Effective mass along ∇z from the ground state's density, in a hexagonal lattice with space group P3̄

In the infinite continuum, H = −∇² + (∇²√ρ)/√ρ has ground state √ρ, where

ρ = 1 + 0.1 C₁ − 0.15 C₂
C₁ = cos(x + z) + cos(y − z) + cos(x − y − z)
C₂ = cos(2x − y + z) + cos(x − 2y − z) + cos(x + y − z)

The coordinates are the phases of the reciprocal basis vectors, in which ∇² = ∂x² + ∂x∂y + ∂y² + 0.5∂z². For small k along ∇z the lowest band is φ|k|². Bound φ = m/m*, which is also a mean-field condensate's superfluid fraction at this density.

Bounds are rounded outwards (lower ones down, upper ones up). Percentages come from the printed numbers.

For periodic u, the state √ρ exp(iκ(z + u)) has energy κ²J, where J = ⟨ρ|∇(z + u)|²⟩ is a mean over the cell. The best u is exact to order κ², so φ = min J/0.5. Subdividing the cell proves 0.34 ≤ ρ ≤ 1.66, so φ ≥ 0.34. By Cauchy–Schwarz, any conserved current also gives a lower bound. A uniform one gives φ ≥ 1/⟨1/ρ⟩ ≥ 0.94, and straight streamlines (Leggett) the mean of each line's harmonic mean, φ ≥ 0.94. At fixed z, ρ averages to 1, so no u(z) improves on φ ≤ 1.

Any u has a residual r = ∇·ρ∇(z + u), and correcting it would lower J by exactly ⟨r (−∇·ρ∇)⁻¹ r⟩. Replacing ρ there by its extremes puts the minimum between J − R/0.34 and J − R/1.66, where R = ⟨r (−∇²)⁻¹ r⟩. These twelve waves are needed, with −∇²f = tf:

wave | t | mean square
f₁ = sin(x + z) − sin(y − z) − sin(x − y − z) | 1.5 | 3/2
f₂ = sin(2x − y + z) − sin(x − 2y − z) − sin(x + y − z) | 3.5 | 3/2
f₃ = sin x − sin y − sin(x − y) | 1 | 3/2
f₄ = sin(x + 2z) − sin(y − 2z) − sin(x − y − 2z) | 3 | 3/2
f₅ = sin(x − 2z) − sin(y + 2z) − sin(x − y + 2z) | 3 | 3/2
f₆ = sin 2x − sin 2y − sin(2x − 2y) | 4 | 3/2
f₇ = sin(2x − y − 2z) − sin(x − 2y + 2z) − sin(x + y + 2z) | 5 | 3/2
f₈ = sin(2x + 2z) − sin(2y − 2z) − sin(2x − 2y − 2z) | 6 | 3/2
f₉ = sin(2x − 2z) − sin(2y + 2z) − sin(2x − 2y + 2z) | 6 | 3/2
f₁₀ = sin(3x − 2y) − sin(2x + y) − sin(x − 3y) | 7 | 3/2
f₁₁ = sin(3x − y + 2z) − sin(2x − 3y − 2z) − sin(x + 2y − 2z) | 9 | 3/2
f₁₂ = sin(4x − 2y + 2z) − sin(2x − 4y − 2z) − sin(2x + 2y − 2z) | 14 | 3/2

∇z·∇C₁ = −0.5 f₁ and ∇z·∇C₂ = −0.5 f₂. So u = 0 has r = −0.05 f₁ + 0.075 f₂ and R = 0.05²×(3/2)/1.5 + 0.075²×(3/2)/3.5 ≈ 0.004911, giving 0.971 ≤ φ ≤ 0.995. Next vary u in f₁ and f₂.

−∇·(C₁∇f₁) = −(3/2) f₅ + (3/2) f₈
−∇·(C₂∇f₁) = −(1/4) f₃ + (1/4) f₄ − (1/2) f₆ − f₉ − (5/4) f₁₀ + (7/4) f₁₁
−∇·(C₁∇f₂) = −(3/4) f₃ + (5/4) f₄ + (3/2) f₆ − 2 f₉ + (9/4) f₁₀ + (11/4) f₁₁
−∇·(C₂∇f₂) = −(5/2) f₇ + (7/2) f₁₂

With coefficients c₁ and c₂, J = 0.5 + 0.15 c₁ − 0.225 c₂ + 2.25 c₁² + 5.25 c₂². Near its minimum, u = −0.033 f₁ + 0.021 f₂ has J ≈ 0.495091 and
r = −0.0005 f₁ + 0.0015 f₂ + 0.0028125 f₃ − 0.0038625 f₄ − 0.00495 f₅ − 0.000675 f₆ − 0.007875 f₇ + 0.00495 f₈ + 0.00915 f₉ + 0.0014625 f₁₀ − 0.0144375 f₁₁ + 0.011025 f₁₂.
Then R ≈ 0.0001268 (its largest parts being 27% from f₁₁, 17% from f₉ and 15% from f₇), so 0.98943 ≤ φ ≤ 0.99003. The best u has the symmetry of ∇z·∇ρ, and all such waves up to a cutoff give:

symmetrized waves in u | J/0.5 ≤ | φ ≥ | φ ≤ | width/(1 − φ) | time
10 with t ≤ 3.5 | 0.99012 | 0.98952 | 0.99000 | 4.8% | 0.7 ms
22 with t ≤ 7 | 0.99002 | 0.98970 | 0.98995 | 2.5% | 0.8 ms
51 with t ≤ 12 | 0.989932 | 0.989837 | 0.989913 | 0.75% | 2 ms
120 with t ≤ 21 | 0.9898984 | 0.9898936 | 0.9898974 | 0.038% | 3 ms
271 with t ≤ 37.5 | 0.98989652 | 0.98989642 | 0.98989651 | 0.00089% | 5 ms

So 1.01020661 ≤ m*/m ≤ 1.01020671. Second order in ρ − 1 gives 1 − 0.004911/0.5, which is provably too high, by about 2.8% of 1 − φ. Along ∇x, φ lies in [0.9798, 0.9799], so that direction is heavier.

Changing the modulation gives:

ρ | second order | certified φ
1 + 0.05 C₁ − 0.075 C₂ | 0.9975 | [0.9975, 0.9976]
1 − 0.15 C₂ | 0.9952 | [0.9951, 0.9952]
1 + 0.1 C₁ | 0.9950 | [0.9949, 0.9950]